Two fermions and an impurity in a one-dimensional trap

Two identical fermions A of mass 1 and an atom B of mass 1 move on a continuous line, each in a harmonic trap with ħ = ω = 1. Pairs repel by gδ(x − x′), with g(AB) = 5. E is the second level of even parity of the internal motion, without the centre of mass's ½.

Bounds are rounded outwards (lower ones down, upper ones up); a tiny safety margin can shift even round values. Gaps come from the printed numbers.

In mass-scaled coordinates this is a plane oscillator, where a pair of reduced mass μ makes a δ line of strength γ = g√μ: 5√(1/2) = 3.5355 for AB. Each ordering fills a wedge of angle φ, with cos²φ = (1/2) × (1/2)/1² = 1/4 (60.00°) for AAB and cos²φ = (1/2) × (1/2)/1² = 1/4 (60.00°) for ABA. Free levels are 3, 5, 5, 7, 7, 7, 9, 9, …, and hard cores on all three pairs give 3 + 180°/60.00° in AAB, so 5 ≤ E ≤ 6.

In the free states with (3, 1) and (1, 3) quanta along and across AA, √π V = 2 × 3.5355 × [[0.3457, 0.0527], [0.0527, 0.5801]] ≈ [[2.444, 0.373], [0.373, 4.102]], with eigenvalues 2.364 and 4.182, so first order estimates 5 + 2.364/√π = 6.334, beyond even the hard-core value.

Weinstein weakens each line by letting it act on only n Hermite modes. With G their free resolvent, each negative eigenvalue of 1/γ + G(ε) is a level lifted above ε. One mode for each line lifts this level by less than 0.01.

Rayleigh–Ritz with polynomials in each wedge's polar coordinates gives upper bounds. Gaps are relative to the shift from 5, about 0.713.
n | trial functions | lower | upper | gap | time
1 | hard cores | 5.00 | 6.00 | 140% | 40 ms
2 | hard cores | 5.23 | 6.00 | 108% | 40 ms
4 | 36 | 5.7130 | 5.7179 | 0.69% | 50 ms
8 | 78 | 5.71309494 | 5.71309505 | 1.5×10⁻⁵% | 60 ms
So 5.71309494 ≤ E ≤ 5.71309505.

The same methods enclose the other low levels of this symmetry.
level | free | bounds (lower at n = 8) | all cores hard
lowest | 3 | [3.759363, 3.759364] | 1 + 180°/60.00° ≈ 4.000 in AAB
third | 5 | [6.161239, 6.161240] | 1 + 360°/60.00° ≈ 7.000 in AAB
fourth | 7 | [7.000000, 7.000001] | 1 + 360°/60.00° ≈ 7.000 in ABA
fifth | 7 | [7.675098, 7.675099] | 5 + 180°/60.00° ≈ 8.000 in AAB
sixth | 7 | [8.113129, 8.113132] | 3 + 360°/60.00° ≈ 9.000 in AAB

Scaling all couplings:
g(AB) | lower at n = 16 | upper
0.5 | 5.1314711 | 5.1314712
2.5 | 5.5148802 | 5.5148803
10 | 5.8465669 | 5.8465670
50 | 5.9681968 | 5.9681969